The anatomy of a DQG certificate for HOP⁻, (11e, 8o)

The model geometry is Cs, with these bond lengths in Å: P–O 1.77; O–H 0.96. Angle: H–O–P 103°. H is the Coulomb Hamiltonian of 11 electrons in the 8 natural orbitals of a ²A″ CASSCF/cc-pVDZ solution, with 7 inner orbitals (6 a′, 1 a″) kept full. This finite model is defined by its integrals in double precision, and its lower bounds say nothing about the continuum.

Orbitals (Cs labels; main atomic weights):
1 (a′): mainly s; P 3s 46%, O 2s 41%
2 (a′): mainly s; P 3s 39%, O 2s 38%
3 (a″): O 2pπ
4 (a′): σ(O–H); O 2p 66%, H 1s 27%
5 (a′): σ(P–O); O 2p 69%, P 3p 24%
6 (a″): P 3pπ
7 (a′): σ*(P–O); P 3p 53%, O 2p 20%, non-valence 17%
8 (a′): σ*(O–H); H 1s 56%, O 2p 22%, non-valence 12%

The determinant Φ with occupations |22222100⟩ and unpaired spins up lies at −416.1166 hartree. E is H's lowest doublet eigenvalue, in millihartree (mEh) from there, and −E will be called the correlation energy. Which spin and symmetry blocks of the D, Q and G conditions carry the lower bound, and which squares hold its slack?

Energy bounds are rounded outwards (lower ones down, upper ones up). The gaps and percentages that follow come from the printed numbers, except the channels' shares in Φ and Ψ, which are rounded to add up to 100%.

⟨H⟩ is linear in the one- and two-electron density matrices (the moments), so its minimum under conditions that every state obeys is a lower bound, here certified in interval arithmetic. The minimizing moments are called the optimum. With annihilators a, occupations n = a†a and their total N, ⟨B†B⟩ ≥ 0 for any linear combination B of monomials aa (D), a†a† (Q) or a†a (G). For aaa (T1) or a†aa (T2), the three-electron terms cancel in ⟨B†B + BB†⟩ ≥ 0. T2′ is ⟨B†B + CC†⟩ ≥ 0, where C is of type a†aa and B adds single annihilators to it. The moments are averaged over the doublet (Φ's and Ψ's below, too), and obey the sum rules ⟨S²⟩ = 3/4 and ⟨X(N − 11)⟩ = 0 for X = 1 or a†a. So the 11 electrons form 35/2 singlet and 75/2 triplet pairs, and the 5 holes 4 and 6. The singlet operators are P(p,q) = (a_p↑a_q↓ + a_q↑a_p↓)/√2, P(p,p) = a_p↑a_p↓ and C(p,q) = (a†_p↑a_q↑ + a†_p↓a_q↓)/√2, and the triplets are represented by R(p,q) = a_p↑a_q↑ and M(p,q) = a†_p↑a_q↓. Each condition thus splits into a singlet and a triplet channel, which are matrices with a row for each operator.

Full CI (492 ²A″ functions) gives a state Ψ with the leading weights |22222100⟩ 0.969, |22220120⟩ 0.0083, |22202102⟩ 0.0077, |22211111⟩ 0.0064, |22121210⟩ 0.0038, |22112201⟩ 0.00088 and occupations 1.999, 1.999, 1.994, 1.975, 1.971, 1.005, 0.031, 0.026. Ψ proves E ≤ −64.033 and is numerically exact, so a lower bound's gap to that is its own slack. DQG gives E ≥ −69.07 in 0.3 s, a gap of 5.037 mEh, or 7.9% of the correlation energy.

The multipliers found write H − L = Σ w B†B, with L the bound and w ≥ 0 in mEh, up to the sum rules and the spin average. So in Φ the squares add up to −L = 69.07 mEh. These are the largest, with the leading terms of each normalized B (all such details are uncertified).
block | terms of B that annihilate Φ | its other terms | w | ⟨B†B⟩ in Φ | product
G singlet A′ | 0.63 C(4,8) − 0.58 C(5,7) + 0.18 C(3,6) + … | 0.19 C(6,6) − 0.13 C(4,4) − 0.11 C(7,5) + 0.11 C(8,4) − 0.08 C(3,3) + … | 1529 | 0.029 | 44.3
G triplet A′ | 0.50 M(5,7) − 0.33 M(7,7) − 0.32 M(5,5) + … | −0.05 M(7,5) + 0.03 M(8,4) + 0.02 M(6,3) + 0.02 M(6,6) − 0.01 M(7,4) + … | 1015 | 0.0044 | 4.47
G triplet A′ | 0.67 M(4,8) − 0.35 M(1,8) − 0.32 M(8,8) + … | −0.07 M(8,4) + 0.03 M(7,5) − 0.02 M(6,3) + 0.02 M(8,5) + … | 672 | 0.0065 | 4.37
Q singlet A′ | 0.64 P†(1,2) + 0.51 P†(2,2) + 0.47 P†(1,1) + … | 0.04 P†(7,7) + 0.04 P†(8,8) + 0.01 P†(7,8) | 1024 | 0.0032 | 3.28
That is 82% of the sum.

In Ψ they add up to the gap, and the bound would be exact if every B annihilated Ψ. These are the largest there.
block | terms of B that annihilate Φ | its other terms | w | ⟨B†B⟩ in Ψ | product
G singlet A′ | 0.63 C(4,8) − 0.58 C(5,7) + 0.18 C(3,6) + … | 0.19 C(6,6) − 0.13 C(4,4) − 0.11 C(7,5) + 0.11 C(8,4) − 0.08 C(3,3) + … | 1529 | 0.00032 | 0.489
G singlet A′ | 0.63 C(4,8) + 0.39 C(5,7) + 0.31 C(8,8) + … | 0.26 C(4,4) − 0.12 C(5,5) − 0.08 C(6,6) − 0.06 C(2,2) − 0.05 C(1,1) + … | 879 | 0.00050 | 0.440
G triplet A′ | 0.50 M(5,7) − 0.33 M(7,7) − 0.32 M(5,5) + … | −0.05 M(7,5) + 0.03 M(8,4) + 0.02 M(6,3) + 0.02 M(6,6) − 0.01 M(7,4) + … | 1015 | 0.00030 | 0.305
G singlet A′ | 0.47 C(1,7) + 0.37 C(8,8) − 0.33 C(5,7) + … | 0.34 C(4,4) − 0.18 C(5,5) − 0.08 C(2,2) + … | 554 | 0.00047 | 0.260
That is 30% of the sum.

Each channel's share of those two sums, over all its squares before rounding, and the bound without it:
channel | rows | in Φ | in Ψ | E ≥ without it | factor on the gap
D singlet | 36 | 4% | 3% | −70.03 | ×1.19
D triplet | 28 | < 1% | < 1% | −69.07 | ×1.00
Q singlet | 36 | 10% | 13% | −91.7 | ×5.49
Q triplet | 28 | < 1% | 10% | −71.29 | ×1.44
G singlet | 64 | 68% | 51% | −307 | ×48.2
G triplet | 64 | 18% | 23% | −76.89 | ×2.55

Without the G singlet, the optimum violates G, for example on orbitals 4 [σ(O–H)], 5 [σ(P–O)], 7 [σ*(P–O)] and 8 [σ*(O–H)]. Take B₁ = a†₇↑a₅↑, B₂ = a†₅↓a₇↓ and B₃ = a†₄↑a₈↑.
rounded mean of | Ψ | optimum
B₁†B₁ = n₅↑(1−n₇↑) = n₅↑ − n₅↑n₇↑ | 0.984 | 0.900
B₂†B₂ = (1−n₅↓)n₇↓ = n₇↓ − n₅↓n₇↓ | 0.014 | 0.081
B₃†B₃ = (1−n₄↑)n₈↑ = n₈↑ − n₄↑n₈↑ | 0.012 | 0.068
B₁†B₂ = a†₅↑a₇↑a†₅↓a₇↓ = a†₅↑a†₅↓a₇↓a₇↑ | −0.091 | −0.253
B₁†B₃ = a†₅↑a₇↑a†₄↑a₈↑ = −a†₄↑a†₅↑a₈↑a₇↑ | 0.031 | 0.222
B₂†B₃ = a†₇↓a₅↓a†₄↑a₈↑ = −a†₄↑a†₇↓a₈↑a₅↓ | −0.006 | 0.000
For B = B₁ + 2B₂ − 2B₃, the last column gives ⟨B†B⟩ = 0.900 + 4×0.081 + 4×0.068 − 4×0.253 − 4×0.222 − 8×0.000 = −0.404, against 0.648 in Ψ.

Without the Q singlet, the optimum violates Q, for example on orbitals 3 [O 2pπ] and 6 [P 3pπ]. Take B₁ = a†₃↑a†₃↓ and B₂ = a†₆↑a†₆↓.
rounded mean of | Ψ | optimum
B₁†B₁ = (1−n₃↑)(1−n₃↓) = 1 − n₃↑ − n₃↓ + n₃↑n₃↓ | 0.000 | −0.014
B₂†B₂ = (1−n₆↑)(1−n₆↓) = 1 − n₆↑ − n₆↓ + n₆↑n₆↓ | 0.000 | −0.019
B₁†B₂ = a₃↓a₃↑a†₆↑a†₆↓ = a†₆↑a†₆↓a₃↓a₃↑ | 0.000 | −0.077
The last column's −0.019 for B₂ is already impossible, and the cross term makes it worse. For B = B₁ + B₂, ⟨B†B⟩ = −0.014 − 0.019 − 2×0.077 = −0.187, against 0.000 in Ψ.

Without the G triplet, the optimum violates G, for example on orbitals 5 [σ(P–O)] and 7 [σ*(P–O)]. Take B₁ = a†₅↑a₅↓ and B₂ = a†₇↑a₇↓.
rounded mean of | Ψ | optimum
B₁†B₁ = (1−n₅↑)n₅↓ = n₅↓ − n₅↑n₅↓ | 0.006 | 0.003
B₂†B₂ = (1−n₇↑)n₇↓ = n₇↓ − n₇↑n₇↓ | 0.005 | 0.000
B₁†B₂ = a†₅↓a₅↑a†₇↑a₇↓ = a†₅↓a†₇↑a₇↓a₅↑ | −0.005 | −0.008
In the last column B₂ has a mean square of about zero, which by Cauchy–Schwarz leaves no room for such a cross term. For B = B₁ + B₂, ⟨B†B⟩ = 0.003 + 0.000 − 2×0.008 = −0.013, against 0.001 in Ψ.

Without the Q triplet, the optimum violates Q, for example on orbitals 2 [mainly s] and 6 [P 3pπ]. For B = a†₂↑a†₆↑, B†B = (1−n₂↑)(1−n₆↑) = 1 − n₂↑ − n₆↑ + n₂↑n₆↑ has the mean 0.0003 in Ψ, but −0.0012 in that optimum.

Without the D singlet, the optimum violates D, for example on orbitals 6 [P 3pπ] and 7 [σ*(P–O)]. Take B₁ = a₇↓a₇↑ and B₂ = a₆↓a₆↑.
rounded mean of | Ψ | optimum
B₁†B₁ = n₇↑n₇↓ | 0.010 | 0.011
B₂†B₂ = n₆↑n₆↓ | 0.005 | 0.009
B₁†B₂ = a†₇↑a†₇↓a₆↓a₆↑ | 0.000 | −0.022
In the last column the cross term's size exceeds the Cauchy–Schwarz limit √(0.011×0.009) = 0.010. For B = B₁ + B₂, ⟨B†B⟩ = 0.011 + 0.009 − 2×0.022 = −0.024, against 0.015 in Ψ.

Dropping a single symmetry block of G gives these lower bounds, and factors on the gap.
symmetry | rows | singlet | triplet
A′ | 40 | −303 (×47.4) | −76.89 (×2.55)
A″ | 24 | −69.49 (×1.08) | −69.16 (×1.02)

Adding three-index channels to DQG, one at a time:
added | rows | E ≥ | gap closed | seconds
T1 doublet | 168 | −67.45 | 32% | 0.6
T1 quartet | 56 | −68.86 | 4.2% | 0.3
T2′ doublet | 520 | −64.273 | 95% | 4.1
T2′ quartet | 224 | −66.27 | 56% | 0.7
all four | 968 | −64.273 | 95% | 5.8